Which orbitals need the T2′ condition

Example 1: BS at 2.30 Å (doublet), in cc-pVDZ

BS, with its nuclei 2.30 Å apart along z. We keep 9 electrons in 26 localized ROHF/cc-pVDZ orbitals of the doublet, and freeze 12 core electrons. Filled in Hartree–Fock: 1 = σ(B–S), 2 = s(S), 3 = px(S), 4 = py(S). Half filled: 5 = σ′(B–S). Empty: 6 = px(B), 7 = py(B), 8 = σ*(B–S). Outer (empty, and beyond the valence shells): 9–17 = s, px, py, pz, dxy, dyz, dz², dxz, dx²−y² on B; 18–26 = s, px, py, pz, dxy, dyz, dz², dxz, dx²−y² on S.

H is the Hamiltonian in these orbitals, defined by its integrals rounded to doubles, and E₀ is its lowest doublet energy, in this finite basis and not the continuum. Energies are in millihartree, measured from the Hartree–Fock energy, rounded to −422.03439 hartree. Hartree–Fock means the solution that our iterations reach, which need not be the lowest. Bounds are proved, rounding errors included, and other numbers are only computed. The bounds are rounded outwards, and the windows between them come from the printed numbers, as do percentages. A solve can stop short of its optimum, usually by under 0.1 millihartree, so two solves of the same program can differ slightly.

A lower bound L comes from a semidefinite program that writes H − L as a sum of squares, plus terms that vanish at this electron number and spin. The P, Q and G conditions supply the squares O†O in which O is a sum of terms a_p a_q (P), of terms a†_p a†_q (Q), or of terms a†_p a_q and a constant (G). The T2′ condition supplies (C + u)†(C + u) + (C + v)(C + v)†, whose three-body parts cancel. Here C is a sum of cubic terms a†_p a_q a_r, and u and v are sums of single annihilators. We take the state with S_z = S, and use the terms of T2′ that change S_z by ½. The dual program minimizes the energy over one- and two-electron density matrices that give the vanishing terms a zero mean and no allowed square a negative one. No real state need have these relaxed density matrices. A square's mean is a quadratic form in its coefficients, so each condition says that this form's matrix has no negative eigenvalue. To write it, we normal-order the terms with respect to Hartree–Fock, and count distinct products of spin-orbital operators as orthonormal.

An upper bound comes from a trial state, for which we try two or more choices of orbitals and starting point, suggested by a rough solve with T2′, and keep the most promising. Apart from the bound, we compute the state's second-order perturbation correction, from a random sample of its terms if there are too many to sum.

A selected-CI trial state of about 2 million determinants in localized orbitals gives E₀ ≤ −250.0, and second-order perturbation theory would lower its energy by 0.19. P, Q and G give E₀ ≥ −325.9, so the window between the bounds is 75.9 wide.

The whole T2′ matrix has rows for 26³ = 17576 index triples pqr. It gives E₀ ≥ −256.3, a window of 6.3. To see which orbitals it needs, we now allow only the triples with at least two indices in a set A, and let u and v range over all orbitals. Each round tries adding each group of orbitals to A, and also loosening the rule so that a triple needs one index fewer in A, and keeps the change that gains most per new triple. Where two tries are the same up to symmetry, we may solve just one. We stop once we have 94% of the whole matrix's gain or 70% of its triples, or when only one group is left. A group's change in occupation is the sum of |occupation − Hartree–Fock occupation| over its orbitals.
group | orbitals | change in occupation in the trial state | in the relaxed density matrices of P, Q and G
σ(B–S) | 1, 8 | 0.243 | 0.311
s(S) | 2 | 0.038 | 0.052
px(S) | 3 | 0.076 | 0.488
py(S) | 4 | 1.017 | 0.488
σ′(B–S) | 5 | 0.823 | 0.567
px(B) | 6 | 0.083 | 0.146
py(B) | 7 | 0.069 | 0.146
outer s(B) | 9 | 0.008 | 0.008
outer p(B) | 10–12 | 0.007 | 0.009
outer d(B) | 13–17 | 0.018 | 0.020
outer s(S) | 18 | 0.006 | 0.008
outer p(S) | 19–21 | 0.023 | 0.029
outer d(S) | 22–26 | 0.065 | 0.098

Before trying a change, we find the lowest and the fifth-lowest eigenvalue of the enlarged T2′ matrix at the present relaxed density matrices, in thousandths. A negative eigenvalue is a violation, and any above −0.05 is shown as 0.

Round 1, with A empty.
change | new triples | lowest eigenvalue | fifth
σ(B–S) | 296 | −12.0 | −1.5
s(S) | 76 | −2.5 | 0
px(S) | 76 | 0 | 0
py(S) | 76 | 0 | 0
σ′(B–S) | 76 | 0 | 0
px(B) | 76 | 0 | 0
py(B) | 76 | 0 | 0
outer s(B) | 76 | 0 | 0
outer p(B) | 648 | 0 | 0
outer d(B) | 1700 | −0.3 | −0.3
outer s(S) | 76 | 0 | 0
outer p(S) | 648 | 0 | 0
outer d(S) | 1700 | −3.2 | −2.9
Gains (here and below, from the unrounded bounds), largest first: outer d(S) 2.1, σ(B–S) 0.20, outer d(B) 0.08, s(S) 0.00, px(S) 0.00, py(S) 0.00, σ′(B–S) 0.00, px(B) 0.00, py(B) 0.00, outer s(B) 0.00, outer p(B) 0.00, outer s(S) 0.00, outer p(S) 0.00.
We add outer d(S), which allows 5³ + 3·5²·21 = 1700 triples and gives E₀ ≥ −323.8, a window of 73.8.

Round 2, with A = {22–26}.
change | new triples | lowest eigenvalue | fifth
σ(B–S) | 1436 | −15.0 | −8.6
s(S) | 676 | −7.1 | −6.0
px(S) | 676 | −10.0 | −1.5
py(S) | 676 | −10.0 | −1.5
σ′(B–S) | 676 | −4.5 | −1.1
px(B) | 676 | −2.1 | −0.8
py(B) | 676 | −2.1 | −0.8
outer s(B) | 676 | −0.1 | −0.1
outer p(B) | 2268 | −0.3 | −0.2
outer d(B) | 4100 | −0.9 | −0.6
outer s(S) | 676 | −0.7 | −0.4
outer p(S) | 2268 | −2.1 | −0.9
looser rule | 6615 | −19.4 | −8.0
Gains, largest first: looser rule 17.2, s(S) 6.7, σ(B–S) 3.4, px(S) 2.8, py(S) 2.8, σ′(B–S) 1.1, outer p(S) 0.99, outer d(B) 0.72, px(B) 0.48, py(B) 0.48, outer s(S) 0.21, outer p(B) 0.10, outer s(B) 0.04.
We add s(S), which allows 6³ + 3·6²·20 = 2376 triples and gives E₀ ≥ −317.1, a window of 67.1.

Round 3, with A = {2, 22–26}.
change | new triples | lowest eigenvalue | fifth
σ(B–S) | 1592 | −18.4 | −10.8
px(S) | 760 | −6.6 | −3.2
py(S) | 760 | −6.6 | −3.2
σ′(B–S) | 760 | −4.8 | −3.1
px(B) | 760 | −2.5 | −1.1
py(B) | 760 | −2.4 | −1.1
outer s(B) | 760 | −0.3 | −0.2
outer p(B) | 2484 | −0.5 | −0.3
outer d(B) | 4400 | −0.9 | −0.7
outer s(S) | 760 | −1.5 | −1.2
outer p(S) | 2484 | −2.6 | −1.9
looser rule | 7200 | −26.5 | −10.1
Gains, largest first: looser rule 24.3, σ(B–S) 6.4, outer p(S) 3.7, px(S) 3.4, py(S) 3.4, σ′(B–S) 3.2, outer s(S) 1.6, outer d(B) 1.5, px(B) 1.0, py(B) 1.0, outer p(B) 0.43, outer s(B) 0.21.
We add px(S), which allows 7³ + 3·7²·19 = 3136 triples and gives E₀ ≥ −313.7, a window of 63.7.

Round 4, with A = {2, 3, 22–26}.
change | new triples | lowest eigenvalue | fifth
σ(B–S) | 1724 | −21.6 | −16.1
py(S) | 832 | −9.4 | −4.7
σ′(B–S) | 832 | −9.2 | −3.8
px(B) | 832 | −15.3 | −10.1
py(B) | 832 | −9.7 | −3.7
outer s(B) | 832 | −0.7 | −0.2
outer p(B) | 2664 | −1.1 | −0.4
outer d(B) | 4640 | −1.9 | −0.8
outer s(S) | 832 | −2.1 | −1.1
outer p(S) | 2664 | −5.4 | −1.9
looser rule | 7581 | −28.9 | −14.4
Gains, largest first: looser rule 27.4, σ(B–S) 10.6, py(S) 8.6, σ′(B–S) 5.7, outer p(S) 5.7, px(B) 3.0, outer d(B) 2.1, outer s(S) 2.1, py(B) 2.0, outer p(B) 0.80, outer s(B) 0.40.
We add py(S), which allows 8³ + 3·8²·18 = 3968 triples and gives E₀ ≥ −305.2, a window of 55.2.

Round 5, with A = {2–4, 22–26}.
change | new triples | lowest eigenvalue | fifth
σ(B–S) | 1832 | −35.0 | −23.6
σ′(B–S) | 892 | −17.7 | −8.4
px(B) | 892 | −19.0 | −11.9
py(B) | 892 | −19.0 | −11.9
outer s(B) | 892 | −1.1 | −0.4
outer p(B) | 2808 | −1.3 | −0.6
outer d(B) | 4820 | −2.5 | −1.2
outer s(S) | 892 | −3.0 | −0.9
outer p(S) | 2808 | −6.0 | −1.8
looser rule | 7776 | −28.8 | −24.1
Gains, largest first: looser rule 26.1, σ(B–S) 16.6, σ′(B–S) 9.5, outer p(S) 6.4, px(B) 3.9, py(B) 3.9, outer d(B) 2.8, outer s(S) 2.7, outer p(B) 1.1, outer s(B) 0.71.
We add σ′(B–S), which allows 9³ + 3·9²·17 = 4860 triples and gives E₀ ≥ −295.7, a window of 45.7.

Round 6, with A = {2–5, 22–26}.
change | new triples | lowest eigenvalue | fifth
σ(B–S) | 1916 | −35.8 | −26.0
px(B) | 940 | −19.7 | −12.4
py(B) | 940 | −19.7 | −12.4
outer s(B) | 940 | −1.3 | −0.8
outer p(B) | 2916 | −1.5 | −1.0
outer d(B) | 4940 | −3.2 | −2.0
outer s(S) | 940 | −3.8 | −1.5
outer p(S) | 2916 | −5.8 | −2.9
looser rule | 7803 | −39.5 | −28.2
Gains, largest first: looser rule 27.0, σ(B–S) 21.4, outer p(S) 6.8, px(B) 5.7, py(B) 5.7, outer d(B) 3.9, outer s(S) 3.2, outer p(B) 1.5, outer s(B) 0.97.
We add σ(B–S), which allows 11³ + 3·11²·15 = 6776 triples and gives E₀ ≥ −274.3, a window of 24.3.

Round 7, with A = {1–5, 8, 22–26}.
change | new triples | lowest eigenvalue | fifth
px(B) | 1000 | −6.5 | −4.3
py(B) | 1000 | −6.5 | −4.3
outer s(B) | 1000 | −1.0 | −0.6
outer p(B) | 3024 | −1.6 | −1.1
outer d(B) | 5000 | −3.3 | −1.5
outer s(S) | 1000 | −3.3 | −1.1
outer p(S) | 3024 | −4.2 | −2.6
looser rule | 7425 | −25.8 | −7.7
Gains, largest first: looser rule 16.5, outer p(S) 6.2, px(B) 4.2, py(B) 4.2, outer d(B) 4.2, outer s(S) 3.2, outer p(B) 2.4, outer s(B) 0.96.
We add px(B), which allows 12³ + 3·12²·14 = 7776 triples and gives E₀ ≥ −270.2, a window of 20.2.

Round 8, with A = {1–6, 8, 22–26}.
change | new triples | lowest eigenvalue | fifth
py(B) | 1012 | −15.0 | −3.5
outer s(B) | 1012 | −1.0 | −0.5
outer p(B) | 3024 | −1.4 | −0.9
outer d(B) | 4940 | −2.5 | −1.2
outer s(S) | 1012 | −3.2 | −1.0
outer p(S) | 3024 | −4.0 | −2.0
looser rule | 7056 | −18.4 | −5.5
Gains, largest first: looser rule 13.2, py(B) 6.7, outer p(S) 5.8, outer d(B) 3.5, outer s(S) 3.2, outer p(B) 2.2, outer s(B) 0.97.
We add py(B), which allows 13³ + 3·13²·13 = 8788 triples and gives E₀ ≥ −263.5, a window of 13.5.

Round 9, with A = {1–8, 22–26}.
change | new triples | lowest eigenvalue | fifth
outer s(B) | 1012 | −1.9 | −0.5
outer p(B) | 2988 | −1.7 | −0.7
outer d(B) | 4820 | −1.1 | −0.7
outer s(S) | 1012 | −2.9 | −0.9
outer p(S) | 2988 | −3.5 | −1.4
looser rule | 6591 | −4.1 | −3.3
Gains, largest first: looser rule 6.9, outer p(S) 4.6, outer s(S) 2.8, outer p(B) 1.8, outer d(B) 1.7, outer s(B) 1.3.
We add outer s(S), which allows 14³ + 3·14²·12 = 9800 triples and gives E₀ ≥ −260.7, a window of 10.7.

Round 10, with A = {1–8, 18, 22–26}.
change | new triples | lowest eigenvalue | fifth
outer s(B) | 1000 | −1.6 | −0.4
outer p(B) | 2916 | −1.4 | −0.5
outer d(B) | 4640 | −1.0 | −0.5
outer p(S) | 2916 | −1.3 | −1.0
looser rule | 6048 | −3.1 | −1.6
Gains, largest first: looser rule 4.1, outer p(S) 2.9, outer d(B) 1.5, outer p(B) 1.4, outer s(B) 1.0.
We add outer s(B), which allows 15³ + 3·15²·11 = 10800 triples and gives E₀ ≥ −259.7, a window of 9.7.

So 61% of the triples gain 66.2 of the possible 69.6, or 95%.

Example 2: NaS at 2.80 Å (doublet), in 6-31G*

The definitions and methods carry over from above, with every symbol now referring to this example.

NaS, with its nuclei 2.80 Å apart along z. We keep 7 electrons in 26 localized ROHF/6-31G* orbitals of the doublet, and freeze 20 core electrons. Filled in Hartree–Fock: 1 = σ(Na–S), 2 = sp(S), 3 = px(S). Half filled: 4 = py(S). Empty: 5 = sp(Na), 6 = py(Na), 7 = px(Na), 8 = σ*(Na–S). Outer (empty, and beyond the valence shells): 9–17 = s, px, py, pz, dxy, dyz, dz², dxz, dx²−y² on Na; 18–26 = s, px, py, pz, dxy, dyz, dz², dxz, dx²−y² on S.

Energies are in millihartree, measured from the Hartree–Fock energy, rounded to −559.35909 hartree.

A selected-CI trial state of about 1 million determinants in natural orbitals gives E₀ ≤ −124.5, and second-order perturbation theory would lower its energy by less than 0.01. P, Q and G give E₀ ≥ −163.9, so the window between the bounds is 39.4 wide.

The whole T2′ matrix has rows for 26³ = 17576 index triples pqr. It gives E₀ ≥ −126.5, a window of 2.0. To see which orbitals it needs, we now allow only the triples with at least two indices in a set A, and let u and v range over all orbitals. Each round tries adding each group of orbitals to A, and keeps the change that gains most.
group | orbitals | change in occupation in the trial state | in the relaxed density matrices of P, Q and G
σ(Na–S) | 1, 8 | 0.075 | 0.114
sp(S) | 2 | 0.045 | 0.068
px(S) | 3 | 0.045 | 0.534
py(S) | 4 | 0.008 | 0.462
sp(Na) | 5 | 0.008 | 0.014
py(Na) | 6 | 0.003 | 0.012
px(Na) | 7 | 0.010 | 0.010
outer s(Na) | 9 | 0.002 | 0.003
outer p(Na) | 10–12 | 0.005 | 0.006
outer d(Na) | 13–17 | 0.004 | 0.006
outer s(S) | 18 | 0.006 | 0.008
outer p(S) | 19–21 | 0.033 | 0.041
outer d(S) | 22–26 | 0.052 | 0.075

Round 1, with A empty.
change | new triples | lowest eigenvalue | fifth
σ(Na–S) | 296 | 0 | 0
sp(S) | 76 | 0 | 0
px(S) | 76 | 0 | 0
py(S) | 76 | 0 | 0
sp(Na) | 76 | 0 | 0
py(Na) | 76 | 0 | 0
px(Na) | 76 | 0 | 0
outer s(Na) | 76 | 0 | 0
outer p(Na) | 648 | 0 | 0
outer d(Na) | 1700 | 0 | 0
outer s(S) | 76 | 0 | 0
outer p(S) | 648 | 0 | 0
outer d(S) | 1700 | −2.7 | −2.5
Gains (here and below, from the unrounded bounds), largest first: outer d(S) 2.6, σ(Na–S) 0.00, sp(S) 0.00, px(S) 0.00, py(S) 0.00, sp(Na) 0.00, py(Na) 0.00, px(Na) 0.00, outer s(Na) 0.00, outer p(Na) 0.00, outer d(Na) 0.00, outer s(S) 0.00, outer p(S) 0.00.
We add outer d(S), which allows 5³ + 3·5²·21 = 1700 triples and gives E₀ ≥ −161.3, a window of 36.8.

Round 2, with A = {22–26}.
change | new triples | lowest eigenvalue | fifth
σ(Na–S) | 1436 | −6.9 | −2.5
sp(S) | 676 | −3.4 | −1.7
px(S) | 676 | −7.1 | −1.1
py(S) | 676 | −7.4 | −1.1
sp(Na) | 676 | −0.5 | −0.1
py(Na) | 676 | −0.5 | −0.3
px(Na) | 676 | −0.4 | −0.2
outer s(Na) | 676 | −0.2 | −0.2
outer p(Na) | 2268 | −0.4 | −0.4
outer d(Na) | 4100 | −0.4 | −0.4
outer s(S) | 676 | −0.5 | −0.2
outer p(S) | 2268 | −2.5 | −0.7
Gains, largest first: σ(Na–S) 3.4, py(S) 2.4, px(S) 2.3, sp(S) 2.0, outer p(S) 1.2, outer d(Na) 0.40, outer p(Na) 0.31, outer s(S) 0.19, py(Na) 0.17, px(Na) 0.14, sp(Na) 0.09, outer s(Na) 0.07.
We add σ(Na–S), which allows 7³ + 3·7²·19 = 3136 triples and gives E₀ ≥ −157.9, a window of 33.4.

Round 3, with A = {1, 8, 22–26}.
change | new triples | lowest eigenvalue | fifth
sp(S) | 832 | −8.5 | −6.3
px(S) | 832 | −8.4 | −3.0
py(S) | 832 | −8.6 | −3.1
sp(Na) | 832 | −0.8 | −0.6
py(Na) | 832 | −1.6 | −0.6
px(Na) | 832 | −1.3 | −0.6
outer s(Na) | 832 | −0.5 | −0.3
outer p(Na) | 2664 | −0.9 | −0.6
outer d(Na) | 4640 | −1.0 | −0.5
outer s(S) | 832 | −1.1 | −0.6
outer p(S) | 2664 | −5.6 | −1.8
Gains, largest first: sp(S) 9.2, py(S) 6.6, px(S) 6.4, outer p(S) 5.4, outer d(Na) 1.2, outer s(S) 1.0, outer p(Na) 0.93, py(Na) 0.89, px(Na) 0.80, sp(Na) 0.55, outer s(Na) 0.38.
We add sp(S), which allows 8³ + 3·8²·18 = 3968 triples and gives E₀ ≥ −148.7, a window of 24.2.

Round 4, with A = {1, 2, 8, 22–26}.
change | new triples | lowest eigenvalue | fifth
px(S) | 892 | −4.3 | −2.3
py(S) | 892 | −4.5 | −2.3
sp(Na) | 892 | −0.8 | −0.4
py(Na) | 892 | −1.1 | −0.6
px(Na) | 892 | −0.9 | −0.5
outer s(Na) | 892 | −0.3 | −0.2
outer p(Na) | 2808 | −0.6 | −0.4
outer d(Na) | 4820 | −0.8 | −0.5
outer s(S) | 892 | −1.5 | −1.2
outer p(S) | 2808 | −4.2 | −2.3
Gains, largest first: outer p(S) 6.7, py(S) 6.6, px(S) 6.5, outer s(S) 2.5, outer d(Na) 1.7, outer p(Na) 1.1, py(Na) 1.0, px(Na) 0.95, sp(Na) 0.73, outer s(Na) 0.48.
We add outer p(S), which allows 11³ + 3·11²·15 = 6776 triples and gives E₀ ≥ −141.9, a window of 17.4.

Round 5, with A = {1, 2, 8, 19–26}.
change | new triples | lowest eigenvalue | fifth
px(S) | 1000 | −4.0 | −2.2
py(S) | 1000 | −4.2 | −2.1
sp(Na) | 1000 | −0.8 | −0.3
py(Na) | 1000 | −1.1 | −0.6
px(Na) | 1000 | −0.9 | −0.5
outer s(Na) | 1000 | −0.3 | −0.2
outer p(Na) | 3024 | −0.6 | −0.4
outer d(Na) | 5000 | −0.7 | −0.4
outer s(S) | 1000 | −0.8 | −0.5
Gains, largest first: py(S) 7.4, px(S) 7.2, outer d(Na) 1.4, outer p(Na) 1.2, outer s(S) 1.2, py(Na) 1.0, px(Na) 0.91, sp(Na) 0.64, outer s(Na) 0.49.
We add py(S), which allows 12³ + 3·12²·14 = 7776 triples and gives E₀ ≥ −134.6, a window of 10.1.

Round 6, with A = {1, 2, 4, 8, 19–26}.
change | new triples | lowest eigenvalue | fifth
px(S) | 1012 | −4.9 | −2.0
sp(Na) | 1012 | −0.7 | −0.3
py(Na) | 1012 | −0.8 | −0.4
px(Na) | 1012 | −1.4 | −0.8
outer s(Na) | 1012 | −0.3 | −0.2
outer p(Na) | 3024 | −0.6 | −0.4
outer d(Na) | 4940 | −0.7 | −0.4
outer s(S) | 1012 | −0.6 | −0.5
Gains, largest first: px(S) 7.3, px(Na) 1.4, outer d(Na) 1.1, outer s(S) 0.96, outer p(Na) 0.87, py(Na) 0.51, sp(Na) 0.50, outer s(Na) 0.35.
We add px(S), which allows 13³ + 3·13²·13 = 8788 triples and gives E₀ ≥ −127.2, a window of 2.7.

So 50% of the triples gain 36.7 of the possible 37.4, or 98%.

Example 3: BeSi⁺ at 2.09 Å (doublet), in cc-pVDZ

The definitions and methods carry over from above, with every symbol now referring to this example.

BeSi⁺, with its nuclei 2.09 Å apart along z. We keep 5 electrons in 26 localized ROHF/cc-pVDZ orbitals of the doublet, and freeze 12 core electrons. Filled in Hartree–Fock: 1 = σ(Be–Si), 2 = s(Si). Half filled: 3 = πx(Be–Si). Empty: 4 = sp(Be), 5 = py(Be), 6 = πx*(Be–Si), 7 = σ*(Be–Si), 8 = py(Si). Outer (empty, and beyond the valence shells): 9–17 = s, px, py, pz, dxy, dyz, dz², dxz, dx²−y² on Be; 18–26 = s, px, py, pz, dxy, dyz, dz², dxz, dx²−y² on Si.

Energies are in millihartree, measured from the Hartree–Fock energy, rounded to −303.17919 hartree.

A selected-CI trial state of about 130,000 determinants in natural orbitals gives E₀ ≤ −111.7, and second-order perturbation theory would lower its energy by less than 0.01. P, Q and G give E₀ ≥ −130.9, so the window between the bounds is 19.2 wide.

The whole T2′ matrix has rows for 26³ = 17576 index triples pqr. It gives E₀ ≥ −113.2, a window of 1.5. To see which orbitals it needs, we now allow only the triples with at least one index in a set A, and let u and v range over all orbitals. Each round tries adding each group of orbitals to A, and keeps the change that gains most per new triple.
group | orbitals | change in occupation in the trial state | in the relaxed density matrices of P, Q and G
σ(Be–Si) | 1, 7 | 0.172 | 0.221
s(Si) | 2 | 0.133 | 0.166
πx(Be–Si) | 3, 6 | 0.070 | 0.510
sp(Be) | 4 | 0.061 | 0.081
py(Be) | 5 | 0.026 | 0.141
py(Si) | 8 | 0.053 | 0.409
outer s(Be) | 9 | 0.002 | 0.002
outer p(Be) | 10–12 | 0.005 | 0.006
outer d(Be) | 13–17 | 0.011 | 0.014
outer s(Si) | 18 | 0.003 | 0.004
outer p(Si) | 19–21 | 0.010 | 0.012
outer d(Si) | 22–26 | 0.037 | 0.047

Round 1, with A empty.
change | new triples | lowest eigenvalue | fifth
σ(Be–Si) | 3752 | −28.0 | −10.0
s(Si) | 1951 | −29.5 | −4.6
πx(Be–Si) | 3752 | −16.3 | −9.6
sp(Be) | 1951 | −2.2 | −0.4
py(Be) | 1951 | −5.6 | −0.5
py(Si) | 1951 | −11.9 | −2.6
outer s(Be) | 1951 | −0.1 | 0
outer p(Be) | 5409 | −0.1 | −0.1
outer d(Be) | 8315 | −0.5 | −0.4
outer s(Si) | 1951 | −0.4 | −0.1
outer p(Si) | 5409 | −0.5 | −0.3
outer d(Si) | 8315 | −1.7 | −1.5
Gains (here and below, from the unrounded bounds), largest first: σ(Be–Si) 5.0, outer d(Si) 2.9, πx(Be–Si) 2.6, s(Si) 2.2, py(Si) 0.84, outer d(Be) 0.58, py(Be) 0.33, sp(Be) 0.00, outer s(Be) 0.00, outer p(Be) 0.00, outer s(Si) 0.00, outer p(Si) 0.00.
We add σ(Be–Si), which allows 26³ − 24³ = 3752 triples and gives E₀ ≥ −125.9, a window of 14.2.

Round 2, with A = {1, 7}.
change | new triples | lowest eigenvalue | fifth
s(Si) | 1657 | −20.3 | −5.6
πx(Be–Si) | 3176 | −9.9 | −3.5
sp(Be) | 1657 | −1.8 | −1.2
py(Be) | 1657 | −4.1 | −1.3
py(Si) | 1657 | −7.3 | −3.1
outer s(Be) | 1657 | −0.2 | −0.1
outer p(Be) | 4563 | −0.9 | −0.6
outer d(Be) | 6965 | −1.7 | −1.0
outer s(Si) | 1657 | −0.6 | −0.2
outer p(Si) | 4563 | −1.5 | −0.8
outer d(Si) | 6965 | −5.1 | −2.5
Gains, largest first: s(Si) 7.6, outer d(Si) 5.4, πx(Be–Si) 4.7, py(Si) 3.9, outer d(Be) 2.6, outer p(Si) 2.0, py(Be) 1.7, outer p(Be) 1.3, sp(Be) 1.2, outer s(Si) 0.49, outer s(Be) 0.26.
We add s(Si), which allows 26³ − 23³ = 5409 triples and gives E₀ ≥ −118.4, a window of 6.7.

Round 3, with A = {1, 2, 7}.
change | new triples | lowest eigenvalue | fifth
πx(Be–Si) | 2906 | −7.1 | −2.7
sp(Be) | 1519 | −0.9 | −0.5
py(Be) | 1519 | −4.2 | −1.2
py(Si) | 1519 | −5.4 | −2.5
outer s(Be) | 1519 | −0.2 | −0.1
outer p(Be) | 4167 | −0.7 | −0.5
outer d(Be) | 6335 | −1.3 | −0.7
outer s(Si) | 1519 | −0.2 | −0.1
outer p(Si) | 4167 | −0.8 | −0.7
outer d(Si) | 6335 | −4.6 | −2.2
Gains, largest first: πx(Be–Si) 3.4, outer d(Si) 3.2, py(Si) 2.9, outer d(Be) 1.8, py(Be) 1.7, outer p(Si) 1.3, outer p(Be) 1.1, sp(Be) 0.64, outer s(Si) 0.26, outer s(Be) 0.18.
We add py(Si), which allows 26³ − 22³ = 6928 triples and gives E₀ ≥ −115.5, a window of 3.8.

Round 4, with A = {1, 2, 7, 8}.
change | new triples | lowest eigenvalue | fifth
πx(Be–Si) | 2648 | −2.8 | −0.9
sp(Be) | 1387 | −0.7 | −0.4
py(Be) | 1387 | −1.3 | −0.3
outer s(Be) | 1387 | −0.1 | −0.1
outer p(Be) | 3789 | −0.4 | −0.2
outer d(Be) | 5735 | −0.8 | −0.4
outer s(Si) | 1387 | −0.2 | −0.1
outer p(Si) | 3789 | −0.4 | −0.3
outer d(Si) | 5735 | −1.6 | −0.7
Gains, largest first: πx(Be–Si) 1.6, outer d(Si) 1.3, outer d(Be) 1.0, outer p(Be) 0.55, outer p(Si) 0.55, py(Be) 0.53, sp(Be) 0.48, outer s(Si) 0.18, outer s(Be) 0.13.
We add πx(Be–Si), which allows 26³ − 20³ = 9576 triples and gives E₀ ≥ −113.9, a window of 2.2.

So 54% of the triples gain 17.0 of the possible 17.7, or 96%.